Moment bounds for a linear bridge between formally t₂g¹ and t₂g³ ions

The cluster has eight orbitals and eight electrons, with model parameters in eV:
- ion A: orbitals xz, yz and xy at ε = 2; U = 6, J = 1
- ligand L: orbitals x and y at ε = −6; U = 4, J = 1.2
- ion B: orbitals xz, yz and xy at ε = −9; U = 6, J = 1
Each atom has Σ εᵢnᵢ + U Σ nᵢ↑nᵢ↓, plus Kanamori's (U − 5J/2)nᵢnⱼ − 2J Sᵢ·Sⱼ + J(c†ᵢ↑c†ᵢ↓cⱼ↓cⱼ↑ + h.c.) for each pair of its orbitals. The hopping −t Σσ (c†ᵢσ cⱼσ + h.c.) has t = 0.9 for A(xz)–L(x), A(yz)–L(y), B(xz)–L(x) and B(yz)–L(y).

E(S) is this finite model's lowest energy with total spin S, measured from −28 eV, the rounded minimum without hopping. Do high-degree operators on single atoms or bilinears between atoms give the better lower bound?

Bounds are rounded outwards (lower ones down, upper ones up, after a tiny safety margin that can shift even round values). Gaps and percentages come from the printed numbers, and those marked ≤ are rounded up.

Writing n(s) for n electrons with spin s, the interacting atoms have these lowest energies at and near their fillings:
- A: 0(0) at 0; 1(1/2) at 2; 2(0) at 9; 2(1) at 7
- L: 2(0) at −9.2; 2(1) at −11.6; 3(1/2) at −12; 4(0) at −12
- B: 2(0) at −13; 2(1) at −15; 3(1/2) at −15; 3(3/2) at −18; 4(0) at −11; 4(1) at −13

Without hopping, a lowest state has 1(1/2) on A, 4(0) on L and 3(3/2) on B, at 2 − 12 − 18. With it, numerical eigenvectors give E(0) ≤ 1.8896, E(1) ≤ −0.86405, E(2) ≤ −0.86830, E(3) ≤ 4.6760 and E(4) ≤ 13.4001. For certified lower bounds we minimize ⟨H⟩ over symmetric moments that make ⟨X†Y⟩ positive semidefinite for X and Y in one list for the whole cluster, in a state annihilated by Σnᵢ − 8, by the total Sᶻ − S and S⁺, and by operators that lead to an impossible sector. The list always has 1, c, c† and the bilinears within each atom.

One route adds the bilinears between atoms, which gives the D, Q and G conditions. The other makes each interacting atom's density matrix positive, and adds the spin-½ parts of its cubic operators c†cc and quintic ones c†c†ccc, with adjoints, in which just one orbital, a hopping one, appears an odd number of times. For example, with A's orbitals numbered in order, the commutator of c₁↑ with that atom's energy is 2c₁↑ + 6n₁↓c₁↑ + 3n₂↑c₁↑ + 4n₂↓c₁↑ − S⁻₂c₁↓ + c†₁↓c₂↓c₂↑ + 3n₃↑c₁↑ + 4n₃↓c₁↑ − S⁻₃c₁↓ + c†₁↓c₃↓c₃↑. Spin dressing adds Sᶻc↑ + S⁻c↓, with an ion's spin and another atom's hopping electron.

constraints | moments for each S | seconds | E(1) ≥ | E(2) ≥ | gap/|E(2)|
atomic density matrices | 235, 235 | 0.5 | −1.170 | −0.981 | 13%
those + cubic | 517, 517 | 1.4 | −0.9029 | −0.8735 | 0.60%
those + cubic + quintic | 2659, 2659 | 41 | −0.8956 | −0.8708 | 0.29%
DQG | 366, 366 | 1.1 | −0.8699 | −0.86875 | 0.052%
DQG + atomic density matrices | 445, 445 | 1.6 | −0.8699 | −0.86875 | 0.052%
both routes | 2797, 2797 | 36 | −0.8676 | −0.86854 | 0.028%
both + spin dressing | 3209, 3209 | 60 | −0.8664 | −0.86849 | 0.022%

For the quintet, which hopping takes down to −0.868 eV, DQG ends within 0.45 meV, while the atomic route leaves 2.5 meV. The trial states put the triplet 4.25 meV above the quintet, and the table proves at least 1.9 meV. These are some uncertified optimal moments for S = 2, each rounded on its own, where a hop is Σσ (c†c + h.c.).

mean of | first row | with cubic | DQG | last row | trial state, symmetrized
electrons in A(xz) | 0.107 | 0.051 | 0.047 | 0.047 | 0.047
electrons in A(xy) | 0.974 | 0.994 | 0.999 | 1.000 | 1.000
electrons in L(x) | 1.906 | 1.926 | 1.927 | 1.928 | 1.928
electrons in B(xz) | 1.000 | 1.026 | 1.026 | 1.026 | 1.026
electrons in B(xy) | 1.000 | 1.000 | 1.000 | 1.000 | 1.000
spin squared on A | 0.985 | 0.843 | 0.840 | 0.840 | 0.839
spin squared on B | 3.719 | 3.656 | 3.658 | 3.658 | 3.658
hop A(xz)–L(x) | 0.690 | 0.597 | 0.590 | 0.590 | 0.590
hop L(x)–B(xz) | 0.394 | 0.324 | 0.321 | 0.321 | 0.321
spin product of A and B | 0.666 | 0.751 | 0.751 | 0.751 | 0.751

Scaling every hopping changes the comparison as follows.

S | factor | E(S) ≤ | with cubic | gap | DQG | gap
1 | 0.25 | −0.057573 | −0.05845 | 1.5% | −0.057642 | 0.12%
1 | 0.5 | −0.22704 | −0.2323 | 2.3% | −0.22775 | 0.31%
1 | 2 | −3.0115 | −3.324 | 10% | −3.0437 | 1.1%
1 | 4 | −9.2497 | −10.393 | 12% | −9.427 | 1.9%
2 | 0.25 | −0.057594 | −0.057623 | ≤0.06% | −0.057599 | ≤0.01%
2 | 0.5 | −0.22737 | −0.22777 | 0.18% | −0.22742 | ≤0.03%
2 | 2 | −3.0511 | −3.0928 | 1.4% | −3.0541 | 0.098%
2 | 4 | −9.4650 | −9.600 | 1.4% | −9.4748 | 0.10%